Weighted Anderson clusters for a spin-1 Heisenberg strip with four sites and two squares per cell

Each cell n ∈ ℤ has spins aₙ, bₙ, cₙ and dₙ of length 1 (ħ = 1), and

H = Σₙ [aₙ·bₙ + bₙ·dₙ + aₙ·cₙ + cₙ·dₙ + bₙ·bₙ₊₁ + dₙ·aₙ₊₁].

Bound the ground-state energy per cell, e, by sharing each coupling among its copies in a finite cluster, equally and then optimally.

Gaps and percentage ranges come from the printed, rounded bounds, and the ranges are rounded outwards (lower ends down, upper ends up).

If the translates of K add up to H, then e is at least K's lowest level. All bounds are verified and rounded outwards. On the consecutive sites a₁, b₁, c₁, d₁, a₂, b₂ (written a₁…b₂), equal shares give

K = (1/2) (a₁·b₁ + a₂·b₂) + b₁·d₁ + a₁·c₁ + c₁·d₁ + b₁·b₂ + d₁·a₂.

The lowest sectors of K begin at −8.3343 for total spin 0 (15 multiplets), −7.738 for 1 (36), −6.538 for 2 (40) and −4.683 for 3 (29). So e ≥ −8.335.

The lowest multiplet has ⟨a₁·b₁⟩ = −1.10 and ⟨a₂·b₂⟩ = −1.42. To first order, moving part of a positive coupling to a copy with a higher mean raises the level. Optimizing and rounding gives

K = a₁·b₁ + b₁·d₁ + a₁·c₁ + c₁·d₁ + b₁·b₂ + d₁·a₂.

The lowest sectors of K begin at −8.2392 for total spin 0, −7.914 for 1, −7.036 for 2 and −5.300 for 3. So e ≥ −8.240. This cluster's −8.237 in the table below uses the shares before rounding.

Matrix-product states of bond dimension χ give e ≤ −6.866 (χ = 2), −7.308 (χ = 4), −7.392 (χ = 8), −7.428 (χ = 16), −7.436 (χ = 32) and −7.439 (χ = 48). For 6 of the 9 clusters tried, picked by their results, the table has the lower bound with equal shares, that level's total spin, and the bound with optimized shares. A gap is the distance to −7.439 as a fraction of |e| ≈ 7.439.

cluster | spins | states | equal shares | total spin | gap | optimized | gap | time
a₁…b₂ | 6 | 729 | −8.335 | 0 | 12% | −8.237 | 11% | 0.04 s
a₁…c₂ | 7 | 2187 | −7.939 | 1 | 6.7% | −7.928 | 6.6% | 0.07 s
d₁…b₃ | 7 | 2187 | −8.042 | 1 | 8.1% | −7.934 | 6.7% | 0.08 s
a₁…d₂ | 8 | 6561 | −8.079 | 0 | 8.6% | −7.919 | 6.5% | 0.2 s
a₁…a₃ | 9 | 19683 | −7.875 | 1 | 5.9% | −7.816 | 5.1% | 0.6 s
b₁…b₃ | 9 | 19683 | −7.894 | 1 | 6.1% | −7.662 | 3.0% | 0.9 s

So −7.662 ≤ e ≤ −7.439. The lower bound comes from the row b₁…b₃, whose shares are listed below. On d₁…b₃ optimizing gains 0.108. With the rest kept equal, reweighting aₙ·bₙ alone recovers over 99.9% of the unrounded gain; dₙ·aₙ₊₁ alone, 0.5% (separate gains need not add up).

On b₁…b₃, the rounded shares below, listed from left to right, prove e ≥ −7.662. At the optimum, some state of the lowest level gives all copies of a term one mean. The means are uncertified.

term | copies' means at equal shares | new shares | common mean at the optimum | trial state
aₙ·bₙ | −1.07, −1.54 | 1.03, −0.03 | −1.232 | −1.211
bₙ·dₙ | −1.34, −1.21 | 0.33, 0.67 | −1.235 | −1.211
aₙ·cₙ | −1.59 | 1 | −1.399 | −1.380
cₙ·dₙ | −1.43, −1.21 | 0.43, 0.57 | −1.383 | −1.380
bₙ·bₙ₊₁ | −1.24, −1.23 | 0.5, 0.5 | −1.197 | −1.081
dₙ·aₙ₊₁ | −1.01, −1.34 | 0.84, 0.16 | −1.214 | −1.176

The classical energy is −6, so fluctuations deepen it by 23.9 to 27.7%. Linear spin-wave theory gives −7.3491, above [−7.662, −7.439].

With coupling J on dₙ·aₙ₊₁, the cluster a₁…b₂ has these rounded best shares. The upper bounds use χ ≤ 16.

J | equal-share bound | shares of aₙ·bₙ | e ≥ | e ≤
0.25 | −7.343 | 1.1, −0.1 | −7.153 | −6.667
0.5 | −7.651 | 1.2, −0.2 | −7.484 | −6.889
1.5 | −9.082 | 1, 0 | −9.030 | −8.054
2 | −9.875 | 0.75, 0.25 | −9.848 | −8.740